Moment hierarchy for the spin-1/2 Heisenberg model on a bond-depleted simple cubic lattice, J = (0.5, 1, 1)

Spins 1/2 sit on an infinite simple cubic lattice with 1/6 of its bonds removed. Its 3D cell has four sites (A1, A2, B1, B2), and A1(1,0,0) is A1 shifted by (1,0,0) cells. Each cell's ten bonds form three symmetry classes:
class 1, J₁ = 0.5: A1–A1(1,0,0), A1–A1(0,1,0), A2–A2(1,0,0), A2–A2(0,1,0) (making sheets)
class 2, J₂ = 1: B1–B1(1,0,0), B2–B2(0,1,0) (making chains)
class 3, J₃ = 1: A1–B1, A1–B2, A2–B1, A2–B2(0,0,−1) (making chains)
H = Σ J Sᵢ·Sⱼ counts each bond once, with ħ = 1. Bound the ground-state energy per site, e.

Bounds and proved ranges are rounded outwards (lower ends down, upper ends up), and a tiny safety margin can shift even round values. Gaps and percentages come from the printed numbers.

Let c₁, c₂, c₃ be the means of ⟨S·S⟩ over each class. Then e = 0.5 c₁ + 0.5 c₂ + c₃. Squares give a first bound. Their four-spin terms cancel by S×S = iS, and an unbonded pair is given its extreme S·S.
Let S be A1's spin, and L₁ the sum over A1(1,0,0), A1(−1,0,0), A1(0,1,0), A1(0,−1,0) and L₃ the sum over B1, B2. For U = −2.92 S − 0.28 L₁ − 0.5 L₃ + iS×(0.57 L₁ + L₃) and V = 1.46 + S·(0.57 L₁ + L₃),
  0 ≤ U†·U + V² = 8.5264 + 5.9843 S·L₁ + 9.68 S·L₃ + 0.322075 L₁² + 1.135 L₁·L₃ + L₃².
On average S·L₁ = 4c₁, S·L₃ = 2c₃, L₁² ≤ 6, L₁·L₃ ≤ 2 and L₃² ≤ 2, so 23.9372 c₁ + 19.36 c₃ ≥ −14.72885.
Let S be B1's spin, and L₂ the sum over B1(1,0,0), B1(−1,0,0) and L₃ the sum over A1, A2. For U = −2.72 S − 0.4 L₂ − 0.5 L₃ + iS×(0.81 L₂ + L₃) and V = 1.36 + S·(0.81 L₂ + L₃),
  0 ≤ U†·U + V² = 7.3984 + 7.4815 S·L₂ + 8.88 S·L₃ + 0.652075 L₂² + 1.615 L₂·L₃ + L₃².
On average S·L₂ = 2c₂, S·L₃ = 2c₃, L₂² ≤ 2, L₂·L₃ ≤ 1 and L₃² ≤ 2, so 14.963 c₂ + 17.76 c₃ ≥ −12.31755.
Multiplying by 0.02089 and 0.03342 and adding gives e ≥ −0.71934 + R, with the remainder R = −0.00005 c₁ − 0.00007 c₂ + 0.00204 c₃ (rounded away from zero). Since c₁ ≤ 1/4, c₂ ≤ 1/4 and c₃ ≥ −3/4, R ≥ −0.00156. So e ≥ −0.7209.

Any state bounds e from above. These repeat a unit along the given cell vectors, perhaps with commuting or disjoint gates on top, so that interval arithmetic can evaluate them on the infinite lattice.
optimized unit | repeated by | e ≤
eight unentangled spins | (1,1,0) (1,−1,0) (0,0,1) | −0.5 + 10⁻⁶
eight spins with 20 commuting gates exp(−iθSᶻSᶻ), one a bond, in local axes | (1,1,0) (1,−1,0) (0,0,1) | −0.6221
one 16-site cluster | (2,0,0) (0,2,0) (0,0,1) | −0.5898
one 16-site cluster joined by four 4-site gates | (2,0,0) (0,2,0) (0,0,1) | −0.6304

The matrix ⟨P†Q⟩ over any list of operators is positive semidefinite in every state. A ground state averaged over symmetries keeps its energy, so entries can be equated under translations and 16 point operations, and many vanish or coincide by spin symmetries and time reversal. Optimizing over the remaining entries, or moments, is a semidefinite program, whose dual certificate is verified in interval arithmetic. Lists are centred on A1 and B1, with 1 included, and reach is the sum of an operator's sites' distances from the centre, in bonds. For example, with A1, A1(1,0,0), B1 as sites 0 to 2, the matrix's real part, summed over components, includes
P \ Q | S₀ | S₁ | S₂ | iS₀×S₁ | iS₀×S₂
S₀ | 3/4 | c₁ | c₃ | −c₁ | −c₃
S₁ | c₁ | 3/4 | ⟨S₁·S₂⟩ | c₁ | 0
S₂ | c₃ | ⟨S₁·S₂⟩ | 3/4 | 0 | c₃
iS₀×S₁ | −c₁ | c₁ | 0 | 3/8 − (1/2)c₁ | (1/2)⟨S₁·S₂⟩
iS₀×S₂ | −c₃ | 0 | c₃ | (1/2)⟨S₁·S₂⟩ | 3/8 − (1/2)c₃

rung | operators added (how many at each centre) | moments | e ≥ | relative gap to −0.6304 | uncertified c₁, c₂, c₃ | seconds
1 | Sᵢ to reach 1 (7+5) | 10 | −1.5001 | 138% | −0.750, −0.750, −0.750 | <0.1
2 | Sᵢ to reach 3 (63+47) | 101 | −1.5001 | 138% | −0.750, −0.750, −0.750 | <0.1
3 | Sᵢ·Sⱼ on bonds to reach 3 (32+20) | 168 | −0.9793 | 55% | −0.469, −0.510, −0.490 | 0.1
4 | Sᵢ×Sⱼ on bonds to reach 3 (32+20) | 298 | −0.6791 | 7.7% | −0.277, −0.344, −0.369 | 0.2
5 | rank-2 SᵢSⱼ on bonds to reach 3 (32+20) | 298 | −0.6791 | 7.7% | −0.277, −0.344, −0.369 | 0.3
6 | products of spins two steps apart to reach 2 (99+54) | 757 | −0.6663 | 5.7% | −0.267, −0.336, −0.365 | 0.9
7 | three-spin products to reach 3 (164+88) | 1315 | −0.6640 | 5.3% | −0.269, −0.335, −0.362 | 4
8 | Sᵢ to reach 4 (129+105); Sᵢ·Sⱼ on bonds to reach 5 (98+68); Sᵢ×Sⱼ on bonds to reach 5 (98+68); rank-2 SᵢSⱼ on bonds to reach 5 (98+68); three-spin products to reach 4 (196+104) | 4214 | −0.6576 | 4.3% | −0.265, −0.332, −0.359 | 37
Rank 2 is the symmetric traceless part of the tensor product, and pairs two steps apart get all three products. Three-spin products live on connected triples, as Sᵢ(Sⱼ·Sₖ) and Sᵢ·(Sⱼ×Sₖ). The levels of a two-arm star require 2c₂ ≥ −1, but rungs 1, 2 and 3 have −1.500, −1.500 and −1.020. Rung 4 has −0.688.

Starting from rung 7's −0.6640, each group of operators is either dropped or extended by one shell, and the extensions' gains were used to choose rung 8:
operators | e ≥ if dropped | next reach (how many) | moments | e ≥ if extended
Sᵢ | −0.6721 | 4 (129+105) | 2279 | −0.6617
Sᵢ·Sⱼ on bonds | −0.6640 | 5 (98+68) | 1758 | −0.6639
Sᵢ×Sⱼ on bonds | −0.6720 | 5 (98+68) | 2184 | −0.6598
rank-2 SᵢSⱼ on bonds | −0.6640 | 5 (98+68) | 2627 | −0.6640
products of spins two steps apart | −0.6669 | not run | – | –
three-spin products | −0.6663 | 4 (196+104) | 1894 | −0.6638
Of the extensions that were run, that of Sᵢ×Sⱼ on bonds gains most, 0.0042 or 13% of that rung's gap. Adding Sᵢ·Sⱼ on bonds gained 0.5208 at first, but none of that is lost by dropping them now.

Rung 8 raises the −0.7209 worked out above to −0.6576, with a separate certificate that isn't printed. So −0.6576 ≤ e ≤ −0.6304, which is 0.1304 to 0.1576 below the unentangled state's −0.5. Quantum Monte Carlo on 1600 sites at temperature 1/40 gives an uncertified −0.6387 ± 0.0001, 69% of the way from the lower bound to the upper. Minimizing and maximizing a mean under rung 7 and e ≤ −0.6304 bounds it too.
symmetry-averaged mean | rung 8, uncertified | best trial state | proved range
c₁ | −0.265 | −0.248 | −0.328 to −0.168
c₂ | −0.332 | −0.320 | −0.418 to −0.207
c₃ | −0.359 | −0.347 | −0.431 to −0.260
S·S on A1–B1(1,0,0) (2 steps) | 0.207 | not run | 0.137 to 0.244
S·S on A1–B1(0,1,0) (2 steps) | 0.180 | not run | 0.059 to 0.240
S·S on A1–B1(1,1,0) (3 steps) | −0.179 | not run | −0.277 to −0.011
S·S on A1–A2(1,0,0) (3 steps) | −0.206 | not run | not run
S·S on A1–A2(1,1,0) (4 steps) | 0.191 | not run | not run

At other values of J₁, rung 7 and a state with commuting gates, its repeating unit and angles chosen afresh for each row, give these bounds, beside the rung's uncertified means:
J₁ | e ≥ | e ≤ | relative gap | c₁ | c₂ | c₃ | S·S on A1–B1(1,0,0)
−0.1 | −0.5300 | −0.4911 | 7.9% | −0.14 | −0.25 | −0.42 | 0.16
0.1 | −0.5664 | −0.5278 | 7.3% | −0.21 | −0.29 | −0.40 | 0.19
0.3 | −0.6124 | −0.5723 | 7.0% | −0.25 | −0.31 | −0.38 | 0.20
0.7 | −0.7195 | −0.6755 | 6.5% | −0.28 | −0.35 | −0.35 | 0.22
0.9 | −0.7777 | −0.7313 | 6.3% | −0.30 | −0.36 | −0.33 | 0.22
1.3 | −0.8994 | −0.8475 | 6.1% | −0.31 | −0.38 | −0.31 | 0.22